Making a bootstrap see the offset charge of a loop of three Josephson junctions

Superconducting islands 1 and 2 and the ground, 0, are joined by the junctions 1–0 (area 0.5), 1–2 and 2–0. A junction of the default area, 1, has capacitance C and Josephson energy 0.5, in units of e²/2C. A further capacitance C joins 1–2. H = 4(n − g)ᵀc⁻¹(n − g) + V, where c is the capacitance matrix in units of C, nⱼ = −i ∂/∂φⱼ counts Cooper pairs, with no cut-off, the offset charges are g = (0.1, 0.5), and
  V = −0.25 cos φ₁ − 0.5 cos φ₂ − 0.5 cos(φ₁ − φ₂).
Bound the ground energy E₀.

Bounds, including those on the charging energy, ε and the shift, are rounded outwards (lower ones down, upper ones up). Gaps and percentages come from the printed numbers.

Here c = [2.5, −2; −2, 3], so the charging energy at g = 0 is (24n₁² + 32n₁n₂ + 20n₂²)/7. With the offsets it is (600n₁² + 800n₁n₂ + 500n₂² − 520n₁ − 580n₂ + 171)/175. With uⱼ = exp(iφⱼ), n − g has the same commutators as n, so squares alone can't prove more than the ground energy at g = 0. But charges are integers, which makes each of these products P nonnegative:
  n₁(n₁ − 1), n₂(n₂ − 1), (n₁ + n₂)(n₁ + n₂ − 1), (n₁ − n₂)(n₁ − n₂ + 1)

Subtracting
  0.4n₂(n₂ − 1) + 1.6(n₁ + n₂)(n₁ + n₂ − 1)
leaves the charging energy (320n₁² + 240n₁n₂ + 150n₂² − 240n₁ − 230n₂ + 171)/175, which is at least 0.4533 for all real n. Its offset can only raise the energy, so E₀ ≥ 0.4533 + min ε, where ε is the local energy of any exp F under (64n₁² + 48n₁n₂ + 30n₂²)/35 + V. Take
  F = 0.11 cos φ₁ + 0.42 cos φ₂ + 0.3 cos(φ₁ − φ₂)
  ∂₁F = −0.11 sin φ₁ − 0.3 sin(φ₁ − φ₂)
  ∂₂F = −0.42 sin φ₂ + 0.3 sin(φ₁ − φ₂)
  ε = (−12758 − 6165 cos φ₁ − 15550 cos φ₂ + 968 cos 2φ₁ + 2772 cos(φ₁ + φ₂) − 12022 cos(φ₁ − φ₂) + 6615 cos 2φ₂ + 3300 cos(2φ₁ − φ₂) + 1890 cos(φ₁ − 2φ₂) + 5175 cos(2φ₁ − 2φ₂))/87500
A sum of squares proves ε ≥ −0.42, so E₀ ≥ 0.0333. On the charge states (−1, 1), (−1, 2), (0, 0), (0, 1), (1, 0),
  H = [411/175, −0.25, −0.25, −0.125, 0; −0.25, 531/175, 0, −0.25, 0; −0.25, 0, 171/175, −0.25, −0.125; −0.125, −0.25, −0.25, 0.52, −0.25; 0, 0, −0.125, −0.25, 251/175],
and the vector (0.13, 0.1, 0.46, 1, 0.27) gives E₀ ≤ 0.295.

Level L imposes ⟨O†O⟩ ≥ 0 on products of up to L of V's exponentials, or up to L − 1 and one charge, and ⟨O†PO⟩ ≥ 0 on products of up to L − 1. The duals are checked exactly. The gap is the distance to the best upper bound, relative to the shift E₀(g) − E₀(0) ≈ 0.402.

L | free moments | lower bound without P | with P | gap | seconds
1 | 20 | −0.25 | 0.04 | 0.56 | 0.03
2 | 98 | −0.1387 | 0.2587 | 0.016 | 0.3
3 | 248 | −0.13656 | 0.26489 | 4.0×10⁻⁴ | 8

A trial state with all |nⱼ| ≤ 15 gives E₀ ≤ 0.26505. At g = 0, the last bound without P and a similar trial state put E₀(0) in [−0.13656, −0.13651], so the shift lies in [0.40140, 0.40161]. At level 2 the heaviest term with P is about 1.7 O†PO, with P = (n₁ + n₂)(n₁ + n₂ − 1) and O ≈ 1 − 0.1u₂ − 0.1u₁u₂⁻¹ + 0.1u₁⁻¹u₂, rounded to tenths and without any smaller terms.

kept at level 2 (selected cases) | lower bound | part of the full gain
no P | −0.1387 | 0%
only ⟨P⟩ ≥ 0 | 0.1656 | 76.6%
only single islands' P | 0.0377 | 44.4%
only P = n₁(n₁ − 1) | −0.1262 | 3.1%
only P = n₂(n₂ − 1) | 0.0375 | 44.3%
only P = (n₁ + n₂)(n₁ + n₂ − 1) | 0.2126 | 88.4%
everything | 0.2587 | 100%

The last optimum without P has ⟨n⟩ = g, and its least ⟨P⟩ is ⟨(n₁ + n₂)(n₁ + n₂ − 1)⟩ = −0.22, which no integer charge allows.

As the first offset varies:

g₁ | E₀, from level 2 and a trial state
0 | [0.3116, 0.3166]
0.2 | [0.1711, 0.1782]
0.3 | [0.1103, 0.1153]
0.4 | [0.0825, 0.0856]